The spin of six strongly repelling electrons on a seven-site cluster with 12 bonds

The seven sites have one orbital each, and the 12 bonds are 1–2–…–7, 1–4, 1–6, 2–4, 2–6, 3–6 and 4–7. The Hamiltonian is H = −t Σ hᵢⱼ + U Σ nᵢ↑nᵢ↓, where hᵢⱼ = Σσ (c†ᵢσ cⱼσ + h.c.) hops along a bond. Here t = −1, so energies are in units of |t|.

This finite Hubbard model holds six electrons, and E(S) is its lowest energy with total spin S. Which spin does the ground state have at large U, and from which U on can that be proved?

Each U that suffices for the proof is rounded up, as are bounds marked ≤, and any U up to which a trial state wins is rounded down. Ratios and percentages come from the printed numbers.

The one-electron levels are −2.871076, −1.367256, 0 (three times), 0.552991 and 3.685341. The fully polarized state fills the lowest six, for an energy of −3.6853 at any U. There is one hole, and the product of the matrix elements −t is positive around every loop, so Nagaoka's theorem puts that state among the lowest at U = ∞. Let T be the hopping, P project on states with no doubly occupied site, and Q = 1 − P. At U = ∞ only PTP is left.

S | multiplets in P | in Q | lowest of T | lowest of PTP
0 | 35 | 455 | −8.4767 | −2.9439
1 | 63 | 525 | −8.4767 | −3.4332
2 | 35 | 105 | −7.1094 | −3.5734
3 | 7 | 0 | −3.6853 | −3.6853

The septet wins at U = ∞, and since that state feels no repulsion, its energy E* ≈ −3.6853 is an upper bound at every U. For another spin, let γ be the height of PTP above E*, and κ the depth of T below E*, so that Q(H − E*)Q ≥ U − κ. With B = QTP, the Schur complement shows that this spin lies above E* once U > κ + ‖B(PTP − E*)⁻¹B†‖, and more crudely once U > κ + ‖B‖²/γ. For S = 2 the crude value is about 3.4241 + 18.00/0.1119. Keeping all of QHQ gives the exact U at which the spin passes E*. Each value is rounded up and verified (0.4 s in all), and covers every larger U.

S | κ | γ | ‖B‖² | U that suffices: crude | with the resolvent | with all of QHQ
0 | 4.7914 | 0.7414 | 25.22 | 38.9 | 25.5 | 19.2
1 | 4.7914 | 0.2521 | 24.71 | 103 | 39.7 | 33.6
2 | 3.4241 | 0.1119 | 18.00 | 165 | 41.3 | 36.6

So the ground state is a septet for every U ≥ 36.6. The crude test asks for 4.5 times that, and the resolvent for 1.13 times. Trial states show where full polarization fails. Moving the top electron to the lowest orbital with its spin reversed gains 3.4241, and costs U times the double occupancy Σ⟨nᵢ↑⟩⟨nᵢ↓⟩ = 2×0.7889×0.0954 + 0.5952×0.0207 + 2×0.7716×0.2655 + 2×0.6419×0.1288 ≈ 0.738. A Gutzwiller factor g on the doubly occupied amplitudes trades one for the other.

g | ⟨T⟩ − E* ≤ | double occupancy ≤ | beats E* for U <
1 | −3.4240 | 0.73784 | 4.64
0.7 | −3.2432 | 0.57967 | 5.59
0.5 | −2.7226 | 0.41301 | 6.59
0.3 | −1.5552 | 0.20211 | 7.69
0.2 | −0.6744 | 0.10119 | 6.66
0.1 | 0.3417 | 0.02738 | never

The best state with one reversed spin beats E* up to U = 36.5. The threshold for full polarization therefore lies between 36.5 and 36.6. The table's best Gutzwiller state gets to 21% of the latter. Uncertified values of E(S) − E*, for the spins that depend on U, are:

U | S = 0 | S = 1 | S = 2
1 | −3.786 | −3.760 | −2.726
2 | −2.998 | −2.918 | −2.124
5 | −1.572 | −1.397 | −0.987
10 | −0.602 | −0.569 | −0.389
20 | 0.032 | −0.169 | −0.114
50 | 0.452 | 0.083 | 0.030
100 | 0.596 | 0.167 | 0.071

Other electron numbers N < 7 go the same way.

N | E* | other S | κ | γ | ‖B‖² | U with the resolvent | with all of QHQ
2 | −4.5241 (S = 0) | 1 | −0.2858 | 0.2858 | 0.00 | 0 | 0
3 | −5.6394 (S = 1/2) | 3/2 | −1.4011 | 1.4011 | 0.00 | 0 | 0
4 | −5.3862 (S = 0) | 1 | 1.7232 | 0.0855 | 18.27 | 82.1 | 77
4 | the same | 2 | −1.1479 | 1.1479 | 0.00 | 0 | 0
5 | −4.8318 (S = 1/2) | 3/2 | 2.2776 | 0.2035 | 18.71 | 38.3 | 33.8
5 | the same | 5/2 | −0.5935 | 0.5935 | 0.00 | 0 | 0